Bounding an observable with 2-RDM conditions: 6 electrons in 6 orbitals of cycloheptatriene with its C6–H13 bond stretched to 2.30 Å

Cycloheptatriene (C₇H₈, SMILES C1=CC=CC=CC1, with its heavy atoms numbered from the left), with its C6–H13 bond stretched from 1.08 to 2.30 Å. Bond lengths in Å: C5–C6 1.34; C6–C7 1.50. We keep 6 electrons in 6 atom-centred combinations of RHF/6-31G orbitals, and freeze the other 44. They are 1 = sp(C6→C7), 2 = sp(C7→C6), 3 = sp(C6→H13), 4 = s(H13), 5 = p(C5), 6 = p(C6).

H = Σ h_pq E_pq + ½ Σ (pq|rs)(E_pq E_rs − δ_qr E_ps), where E_pq = a_p†a_q + b_p†b_q, and a and b annihilate up and down electrons. Our bounds are for this finite model, defined by these rounded integrals, with h_pq = h_qp, (pq|rs) = (qp|rs) = (rs|pq) and all others zero. Repulsion integrals under 3 were replaced by their mean field. All energies are in millihartree.
h11 = −2563, h22 = −1990, h33 = −2346, h44 = −1523, h55 = −1650, h66 = −2276, h12 = −490, h13 = −71, h14 = 1, h15 = 12, h16 = −6, h23 = 30, h24 = −2, h25 = −12, h26 = 7, h34 = −32, h35 = −4, h36 = −14, h45 = 3, h46 = −4, h56 = −130
(11|11) = 825, (11|22) = 497, (11|33) = 582, (11|44) = 227, (11|55) = 303, (11|66) = 606, (22|22) = 786, (22|33) = 344, (22|44) = 178, (22|55) = 228, (22|66) = 363, (33|33) = 640, (33|44) = 281, (33|55) = 303, (33|66) = 536, (44|44) = 611, (44|55) = 167, (44|66) = 225, (55|55) = 589, (55|66) = 325, (66|66) = 595
(12|12) = 13, (13|13) = 58, (16|16) = 76, (23|23) = 6, (34|34) = 7, (36|36) = 41, (56|56) = 5
(11|12) = 21, (11|13) = −9, (11|23) = −3, (11|24) = −4, (11|34) = −27, (11|56) = −19, (22|12) = 7, (22|13) = −13, (22|14) = 3, (22|23) = −32, (22|24) = −7, (22|26) = −4, (22|34) = −11, (22|56) = −7, (33|13) = 21, (33|23) = 20, (33|34) = −16, (33|36) = 4, (33|56) = −14, (44|13) = 16, (44|14) = −3, (44|23) = 8, (44|24) = 4, (44|34) = −10, (44|36) = 4, (55|13) = −25, (55|14) = 4, (55|23) = 7, (55|34) = −7, (55|56) = −11, (66|12) = 4, (66|13) = −4, (66|15) = −3, (66|16) = 3, (66|23) = 10, (66|34) = −19, (66|36) = 5, (66|56) = −12
(12|23) = −3, (13|14) = −6, (13|56) = −3, (15|16) = −7, (15|36) = −3, (16|26) = 4, (16|35) = −4, (16|36) = 21, (26|36) = 3, (35|36) = −3

We want two-sided bounds on A = E65, the bond order between p(C5) and p(C6), in the lowest singlet. Which conditions matter for it? The variational 2-RDM (two-electron reduced density matrix) lower bound, or bootstrap, is a semidefinite program. Its unknowns are the one- and two-body moments (expectation values), and it minimizes ⟨H⟩ under conditions that the true state meets. The moments that it finds, the minimizer, need not be those of any state. They can be taken real, and averaged over spin rotations. We start with the sum rules ⟨N⟩ = 6, ⟨E_pq N⟩ = 6⟨E_pq⟩ and ⟨S²⟩ = 0, and with ⟨O†O⟩ ≥ 0 for every O that removes two electrons (the P condition), adds two (Q) or moves one (G). To bound A, we minimize ⟨A⟩ or ⟨−A⟩ instead, with the ceiling ⟨H⟩ ≤ −8426.12, which is just above the energy of the trial state. At each step we try further conditions, going on to larger ones, up to a limit, if none gains much. We shortlist them by their results, and from that list keep the cheapest that narrows the range at least two thirds as much as the best. Tables also give the gain in the energy bound.

For orbital 1, say, α1 = a1†a1, β1 = b1†b1, α1′ = 1 − α1, n1 = E11, m1 = 2 − n1, q1 = n1 − 1, S1 is its spin, and s1 projects on single occupation. A configuration lists the number of electrons in each orbital. We compare with a trial state, here the lowest singlet eigenvector, at −8426.127. Its main configurations, with their weights rounded down, are 111111 30.7%, 201111 11.5%, 021111 10.6%, 111120 8.3%, 111102 6.3%, 110211 4.8%. Numbers are computed in floating point unless they are called proved. Proved bounds are rounded outwards. Unproved energies and gains can be off by 1 in their last digit, as we round them so that they add up. Working uses the printed numbers, an expectation value given without working uses the unrounded moments, and a 0 may be a small number rounded.

The trial state has ⟨A⟩ = 0.9271. Adding λA to H, made Hermitian, would change its energy by λ⟨A⟩ − ½χλ² to second order, with χ = 0.352 per hartree. So actual states with a small extra energy g can shift ⟨A⟩ by about √(2χg). P, Q and G bound the energy by −8432.906, which is g = 6.786 below the ceiling, and that suggests a range of ±0.0691. Diagonalizing H + λA for all λ shows that actual singlet states within that g shift it by −0.0855 and +0.0525 at most.

Step 1. The range is 0.8303 to 0.9743, a width of 0.1440. We always look at the end that is further from the trial state's value. Here that is the lower end, the minimizer of ⟨A⟩. We show a few of the moments, rounded, in units of 10⁻⁴. We mostly pick ones that differ a lot from the trial state's, or that A or a test below depends on.
moment | meaning | trial state | minimizer
s5 | p(C5) singly occupied | 6728 | 7656
s6 | p(C6) singly occupied | 6727 | 7613
S3·S4 | spin correlation of sp(C6→H13) and s(H13) | −5834 | −5890
S3·S6 | spin correlation of sp(C6→H13) and p(C6) | 428 | 823
S4·S6 | spin correlation of s(H13) and p(C6) | −495 | −907
E65 | an electron from p(C5) to p(C6) | 9271 | 8303
E61E63 | electrons from sp(C6→C7) to p(C6) and from sp(C6→H13) to p(C6) | −40 | −167
Against the trial state, the minimizer changes the terms of H that move no electrons by −37.67. Among the others, it saves most on moving two electrons from sp(C6→C7) and sp(C6→H13) to p(C6) (−0.53), then a pair from p(C5) to p(C6) (−0.46), then a pair from sp(C6→C7) to p(C6) (−0.42).

To find the numbered tests, we scan thousands of simple inequalities at the minimizer, and pick a few that it breaks, favouring short ones with a large estimated gain.

(1) X = −q5 − q6, or 2 less the electrons in p(C5) and p(C6), takes integer values, so X² ≥ X.
⟨X⟩ = ⟨−q5 − q6⟩ = −364 − (−432) = 68
⟨X²⟩ = ⟨2 − s5 − s6 + 2 q5q6⟩ = 20000 − 7656 − 7613 + 2(−2346) = 39
⟨½X(X − 1)⟩ = ½(39) − ½(68) = −14.5, which is impossible. The trial state gives 14.8.

(2) W = 5 S3·S4 − 3 S3·S6 vanishes unless sp(C6→H13) has an unpaired electron. If only orbital 4 has one too, W ≥ −15/4, and if only 6 has, W ≥ −¾. If both have, W is ½ in the quartet and −4 or 3 in the doublets. So W ≥ −4 s3.
⟨4 s3 + 5 S3·S4 − 3 S3·S6⟩ = 4(7946) + 5(−5890) − 3(823) = −135, which is impossible. The trial state gives 1059.

Erdahl's T2 condition is ⟨O†O + OO†⟩ ≥ 0 for any sum O of products of a creator followed by two annihilators. The three-body terms cancel.
(3) This tests the amplitude for moving two electrons from sp(C6→H13) and p(C5) to s(H13) and p(C6) with the T2 operators u = a3†a5a6, v = b3†a5b6 and w = b4†a5b5, writing (u,v) for ⟨u†v + vu†⟩.
(u,u) = ⟨α3′α5α6 + α3α5′α6′⟩ = ⟨¼ − ¼ q3q5 − ¼ q3q6 + ¼ q5q6 − ⅓ S3·S5 − ⅓ S3·S6 + ⅓ S5·S6⟩ = 2500 − ¼(195) − ¼(−210) + ¼(−2346) − ⅓(−885) − ⅓(823) + ⅓(−5631) ≈ 61
(v,v) = ⟨β3′α5β6 + β3α5′β6′⟩ = ⟨¼ − ¼ q3q5 − ¼ q3q6 + ¼ q5q6 + ⅓ S3·S5 − ⅓ S3·S6 − ⅓ S5·S6⟩ = 2500 − ¼(195) − ¼(−210) + ¼(−2346) + ⅓(−885) − ⅓(823) − ⅓(−5631) ≈ 3225
(w,w) = ⟨β4′α5β5 + β4α5′β5′⟩ = ⟨½ − ½ s5 − ½ q4q5⟩ = 5000 − ½(7656) − ½(−217) = 1280.5
(u,v) = ⟨a3†b6†b3a6⟩ = ⟨−⅔ S3·S6⟩ = −⅔(823) ≈ −549
(u,w) = ⟨a6†b4†b5a3⟩ = ⟨⅙ E43E65 + ⅓ E63E45⟩ = ⅙(7555) + ⅓(−3313) ≈ 155
(v,w) = ⟨−b4†b6†b5b3⟩ = ⟨−⅙ E43E65 + ⅙ E63E45⟩ = −⅙(7555) + ⅙(−3313) ≈ −1811
For O = 3u + v + w, (O,O) = 9(61) + 3225 + 1280.5 + 6(−549) + 6(155) + 2(−1811) = −931.5, which is impossible. The trial state gives 404.

T1 is like T2, but for products of three annihilators. T2′ extends T2 by letting each of its two squares add its own single annihilators, on any of the same orbitals, to O. Braces limit O to some orbitals. Three sets in braces give the orbitals for each of O's three factors. We can ask that a few orbitals have a positive reduced density matrix, with only the electron numbers and spins that the other orbitals can complete. Its higher moments are new unknowns, shared with any other condition on those orbitals. The Brillouin conditions are ⟨[H, E_pq]⟩ = 0, which holds in any eigenstate.
A condition's cost is its number of Lagrange multipliers: one for an equation or inequality, and r(r + 1)/2 for each spin block with r rows, which makes 2034 for P, Q and G.
To search for good orbitals for a type of condition, we estimate the gains of many choices for the end that we look at, solve with up to three of the most promising, and list the best for that end. Other candidates may just take the orbitals of a numbered test. In all we solve with 13 conditions, and list 9.
condition | cost | energy gain | least ⟨A⟩ | greatest ⟨A⟩ | width
(1) alone | 1 | 0.001 | 0.8305 | 0.9743 | 0.1438
(3) with any coefficients | 6 | 0.359 | 0.8345 | 0.9738 | 0.1393
Brillouin conditions | 15 | 0.000 | 0.8305 | 0.9739 | 0.1434
T2 on {3,4}†{5}{5,6} | 24 | 0.450 | 0.8354 | 0.9735 | 0.1381
T1 on {3,5,6} | 37 | 0.373 | 0.8340 | 0.9735 | 0.1395
T2′ on {1,2} | 81 | 0.000 | 0.8303 | 0.9743 | 0.1440
density matrix of {3,4,6} | 105 | 0.460 | 0.8362 | 0.9739 | 0.1377
T1 on {5,6}{5,6}{1,2,3,4,6} | 181 | 1.662 | 0.8455 | 0.9703 | 0.1248
density matrices of {3,5,6} and {4,5,6} | 210 | 0.883 | 0.8392 | 0.9723 | 0.1331
The Brillouin conditions close 0% of the energy gap, and under 1% of the range. We keep T1 on {5,6}{5,6}{1,2,3,4,6}.

Step 2. We look at the lower end, the minimizer of ⟨A⟩.
moment | meaning | trial state | minimizer
S2·S6 | spin correlation of sp(C7→C6) and p(C6) | −203 | −369
S3·S5 | spin correlation of sp(C6→H13) and p(C5) | −482 | −861
S4·S6 | spin correlation of s(H13) and p(C6) | −495 | −866
E31 | an electron from sp(C6→C7) to sp(C6→H13) | 1118 | 1117
E65 | an electron from p(C5) to p(C6) | 9271 | 8455

(4) This tests the amplitude for moving an electron from sp(C7→C6) to sp(C6→H13) with the T1 operators u = a1a2a6, v = a1a3a6 and w = a2a3a6.
(u,u) = ⟨α1α2α6 + α1′α2′α6′⟩ = ⟨¼ + ¼ q1q2 + ¼ q1q6 + ¼ q2q6 + ⅓ S1·S2 + ⅓ S1·S6 + ⅓ S2·S6⟩ = 34
(v,v) = ⟨α1α3α6 + α1′α3′α6′⟩ = ⟨¼ + ¼ q1q3 + ¼ q1q6 + ¼ q3q6 + ⅓ S1·S3 + ⅓ S1·S6 + ⅓ S3·S6⟩ = 2708
(w,w) = ⟨α2α3α6 + α2′α3′α6′⟩ = ⟨¼ + ¼ q2q3 + ¼ q2q6 + ¼ q3q6 + ⅓ S2·S3 + ⅓ S2·S6 + ⅓ S3·S6⟩ = 2620
(u,v) = ⟨−a3†a2 + a3†a2α1 + a3†a2α6⟩ = ⟨−⅙ E32 + ⅙ E32q1 + ⅙ E32q6 − ⅙ E12E31 − ⅙ E62E36⟩ = −285
(u,w) = ⟨a3†a1 − a3†a1α2 − a3†a1α6⟩ = ⟨⅙ E31 − ⅙ E31q2 − ⅙ E31q6 + ⅙ E21E32 + ⅙ E61E36⟩ = −182
(v,w) = ⟨−a2†a1 + a2†a1α3 + a2†a1α6⟩ = ⟨−⅙ E21 + ⅙ E21q3 + ⅙ E21q6 − ⅙ E31E23 − ⅙ E61E26⟩ = −262
For O = 10u + v + w, (O,O) = 100(34) + 2708 + 2620 + 20(−285) + 20(−182) + 2(−262) = −1136, which is impossible. The trial state gives 900.

We solve with 10 conditions, and list 4.
condition | cost | energy gain | least ⟨A⟩ | greatest ⟨A⟩ | width
Brillouin conditions | 15 | 0.011 | 0.8458 | 0.9700 | 0.1242
density matrix of {1,2,3} | 105 | 0.493 | 0.8507 | 0.9683 | 0.1176
T2′ on {1,3,4}†{1,2}{1,2} | 216 | 0.278 | 0.8485 | 0.9696 | 0.1211
T1 on {1,2,3,6} | 220 | 0.902 | 0.8571 | 0.9678 | 0.1107
We keep T1 on {1,2,3,6}.

Step 3. We look at the lower end, the minimizer of ⟨A⟩.
moment | meaning | trial state | minimizer
S3·S5 | spin correlation of sp(C6→H13) and p(C5) | −482 | −786
S4·S6 | spin correlation of s(H13) and p(C6) | −495 | −815
S5·S6 | spin correlation of p(C5) and p(C6) | −4972 | −5378
E31 | an electron from sp(C6→C7) to sp(C6→H13) | 1118 | 1121
E65 | an electron from p(C5) to p(C6) | 9271 | 8571

(5) This tests the amplitude for moving two electrons from sp(C6→C7) and sp(C7→C6) to p(C5) and p(C6) with the T1 operators u = a1a2a3, v = a3a5a6 and w = a1a5a6.
(u,u) = ⟨α1α2α3 + α1′α2′α3′⟩ = ⟨¼ + ¼ q1q2 + ¼ q1q3 + ¼ q2q3 + ⅓ S1·S2 + ⅓ S1·S3 + ⅓ S2·S3⟩ = 6
(v,v) = ⟨α3α5α6 + α3′α5′α6′⟩ = ⟨¼ + ¼ q3q5 + ¼ q3q6 + ¼ q5q6 + ⅓ S3·S5 + ⅓ S3·S6 + ⅓ S5·S6⟩ = 17
(w,w) = ⟨α1α5α6 + α1′α5′α6′⟩ = ⟨¼ + ¼ q1q5 + ¼ q1q6 + ¼ q5q6 + ⅓ S1·S5 + ⅓ S1·S6 + ⅓ S5·S6⟩ = 53
(u,v) = ⟨a5†a6†a2a1⟩ = ⟨⅙ E51E62 − ⅙ E61E52⟩ = 14
(u,w) = ⟨a5†a6†a3a2⟩ = ⟨⅙ E52E63 − ⅙ E62E53⟩ = −25
(v,w) = ⟨−a3†a1 + a3†a1α5 + a3†a1α6⟩ = ⟨−⅙ E31 + ⅙ E31q5 + ⅙ E31q6 − ⅙ E51E35 − ⅙ E61E36⟩ = −5
For O = 4u − 2v + w, (O,O) = 16(6) + 4(17) + 53 − 16(14) + 8(−25) − 4(−5) = −187, which is impossible. The trial state gives 80.

Doublet or quartet limits O to that spin.
We solve with 19 conditions, and list 10. From a long list like this one we also drop some at random, but never the best of all for that end.
condition | cost | energy gain | least ⟨A⟩ | greatest ⟨A⟩ | width
(5) alone | 1 | 0.044 | 0.8574 | 0.9675 | 0.1101
Brillouin conditions | 15 | 0.048 | 0.8578 | 0.9675 | 0.1097
quartet T2 on {2,4}†{3,5,6}{4,5,6} | 78 | 0.002 | 0.8572 | 0.9678 | 0.1106
T1 on {1,5}{2,6}{3,5} | 126 | 0.062 | 0.8576 | 0.9674 | 0.1098
density matrices of {1,2,4}, {1,2,6} and {1,3,4} | 315 | 0.612 | 0.8632 | 0.9656 | 0.1024
density matrices of {1,2,4}, {1,2,5}, {1,2,6} and {1,3,4} | 420 | 0.625 | 0.8635 | 0.9656 | 0.1021
doublet T1 on {1,3}{2,3,4}{1,2,4,5} | 435 | 0.740 | 0.8644 | 0.9648 | 0.1004
T1 on {1,3}{1,2,4}{2,3,4,5} | 480 | 0.756 | 0.8646 | 0.9647 | 0.1001
density matrix of {1,2,3,6} | 860 | 1.762 | 0.8760 | 0.9605 | 0.0845
T1 on {1,2,3,4,5} | 875 | 1.028 | 0.8677 | 0.9635 | 0.0958
We keep the density matrix of {1,2,3,6}.

Step 4. We look at the lower end, the minimizer of ⟨A⟩.
moment | meaning | trial state | minimizer
s5 | p(C5) singly occupied | 6728 | 7245
S3·S5 | spin correlation of sp(C6→H13) and p(C5) | −482 | −717
S4·S6 | spin correlation of s(H13) and p(C6) | −495 | −708
E31 | an electron from sp(C6→C7) to sp(C6→H13) | 1118 | 1116
E65 | an electron from p(C5) to p(C6) | 9271 | 8760

(6) This tests the amplitude for moving two electrons from sp(C6→H13) and s(H13) to p(C5) and p(C6) with the T1 operators u = a5b5a6, v = a5a6b6 and w = b3a4a5.
(u,u) = ⟨α5β5α6 + α5′β5′α6′⟩ = ⟨½ − ½ s5 + ½ q5q6⟩ = 7
(v,v) = ⟨α5α6β6 + α5′α6′β6′⟩ = ⟨½ − ½ s6 + ½ q5q6⟩ = 19
(w,w) = ⟨β3α4α5 + β3′α4′α5′⟩ = ⟨¼ + ¼ q3q4 + ¼ q3q5 + ¼ q4q5 − ⅓ S3·S4 − ⅓ S3·S5 + ⅓ S4·S5⟩ = 4394
(u,v) = ⟨b6†b5 − b6†b5α5 − b6†b5α6⟩ = ⟨−½ E65n6 + ½ E65m5⟩ = 7
(u,w) = ⟨a6†b5†b3a4⟩ = ⟨⅓ E53E64 + ⅙ E63E54⟩ = 206
(v,w) = ⟨−a6†b6†b3a4⟩ = ⟨−½ E63E64⟩ = −35
For O = 20u − 7v − w, (O,O) = 400(7) + 49(19) + 4394 − 280(7) − 40(206) + 14(−35) = −2565, which is impossible. The trial state gives 5010.

We solve with 18 conditions, and list 10.
condition | cost | energy gain | least ⟨A⟩ | greatest ⟨A⟩ | width
(6) alone | 1 | 0.020 | 0.8763 | 0.9604 | 0.0841
Brillouin conditions | 15 | 0.032 | 0.8766 | 0.9601 | 0.0835
quartet T2 on {1,2,3} | 45 | 0.000 | 0.8760 | 0.9605 | 0.0845
quartet T1 | 210 | 0.089 | 0.8772 | 0.9600 | 0.0828
T1 on {3,4,5,6} | 220 | 0.198 | 0.8782 | 0.9591 | 0.0809
density matrices of {1,2,4}, {3,5,6} and {4,5,6} | 315 | 0.316 | 0.8800 | 0.9584 | 0.0784
density matrices of {1,2,4}, {1,2,5}, {3,5,6} and {4,5,6} | 420 | 0.316 | 0.8800 | 0.9584 | 0.0784
density matrix of {1,3,5,6} | 860 | 1.051 | 0.8894 | 0.9529 | 0.0635
T1 on {1,3,4,5,6} | 875 | 0.659 | 0.8841 | 0.9563 | 0.0722
quartet T2 on {1,2,3,4,6}†{1,4,5,6}{3,4,5,6} | 1275 | 0.612 | 0.8834 | 0.9564 | 0.0730
We keep the density matrix of {1,3,5,6}.

Step 5. We look at the lower end, the minimizer of ⟨A⟩.
moment | meaning | trial state | minimizer
s5 | p(C5) singly occupied | 6728 | 7110
S1·S5 | spin correlation of sp(C6→C7) and p(C5) | −214 | −262
S4·S6 | spin correlation of s(H13) and p(C6) | −495 | −659
E31 | an electron from sp(C6→C7) to sp(C6→H13) | 1118 | 1119
E65 | an electron from p(C5) to p(C6) | 9271 | 8894

(7) This tests the amplitude for moving an electron from sp(C7→C6) to sp(C6→H13) with the T1 operators u = a1a2a5, v = a1a2a6 and w = a1a3a5.
(u,u) = ⟨α1α2α5 + α1′α2′α5′⟩ = ⟨¼ + ¼ q1q2 + ¼ q1q5 + ¼ q2q5 + ⅓ S1·S2 + ⅓ S1·S5 + ⅓ S2·S5⟩ = 41
(v,v) = ⟨α1α2α6 + α1′α2′α6′⟩ = ⟨¼ + ¼ q1q2 + ¼ q1q6 + ¼ q2q6 + ⅓ S1·S2 + ⅓ S1·S6 + ⅓ S2·S6⟩ = 49
(w,w) = ⟨α1α3α5 + α1′α3′α5′⟩ = ⟨¼ + ¼ q1q3 + ¼ q1q5 + ¼ q3q5 + ⅓ S1·S3 + ⅓ S1·S5 + ⅓ S3·S5⟩ = 2263
(u,v) = ⟨−a6†a5 + a6†a5α1 + a6†a5α2⟩ = ⟨−⅙ E65 + ⅙ E65q1 + ⅙ E65q2 − ⅙ E15E61 − ⅙ E25E62⟩ = 42
(u,w) = ⟨−a3†a2 + a3†a2α1 + a3†a2α5⟩ = ⟨−⅙ E32 + ⅙ E32q1 + ⅙ E32q5 − ⅙ E12E31 − ⅙ E52E35⟩ = −273
(v,w) = ⟨a2†a6†a5a3⟩ = ⟨⅙ E23E65 − ⅙ E63E25⟩ = −148
For O = 12u − 6v + w, (O,O) = 144(41) + 36(49) + 2263 − 144(42) + 24(−273) − 12(−148) = −893, which is impossible. The trial state gives 1065.

The stability condition is ⟨[O†, [H, O]]⟩ ≥ 0 for every combination O of the E_pq, which keeps N and S and so can't lower the energy.
We solve with 25 conditions, and list 10.
condition | cost | energy gain | least ⟨A⟩ | greatest ⟨A⟩ | width
(7) alone | 1 | 0.002 | 0.8895 | 0.9529 | 0.0634
Brillouin conditions | 15 | 0.040 | 0.8903 | 0.9525 | 0.0622
T1 on {1}{2,3}{5,6} | 46 | 0.002 | 0.8895 | 0.9529 | 0.0634
stability condition | 666 | 0.000 | 0.8894 | 0.9529 | 0.0635
doublet T1 on {1,2,3,4,5} | 820 | 0.186 | 0.8925 | 0.9516 | 0.0591
T2′ on {1,2,3,4,5,6}†{4}{1,2,3,4,5} | 2511 | 0.492 | 0.8977 | 0.9488 | 0.0511
all of T1 | 2695 | 0.472 | 0.8979 | 0.9492 | 0.0513
T2′ on {1,3,4,5} | 2928 | 0.257 | 0.8938 | 0.9511 | 0.0573
quartet T2 | 4095 | 0.482 | 0.8971 | 0.9488 | 0.0517
T2′ on {1,2,3,4,5,6}†{1,3,4,6}{1,3,4,6} | 6552 | 0.859 | 0.9048 | 0.9444 | 0.0396
We keep T2′ on {1,2,3,4,5,6}†{1,3,4,6}{1,3,4,6}.

For comparison, we add whole conditions to P, Q and G in place of ours.
condition | cost | energy gap | width | width with the Brillouin conditions too
all of T1 | 2695 | 1.434 | 0.0646 | 0.0643
all of T2′ | 30201 | 0.227 | 0.0258 | 0.0257

For the conditions that we kept, the Lagrange multipliers write A and −A as constants plus terms with nonnegative expectation values (sum-of-squares certificates, too long to print). Rounding them and the trial state, checking in exact arithmetic and rounding the result outwards proves 0.9047 ≤ ⟨A⟩ ≤ 0.9445.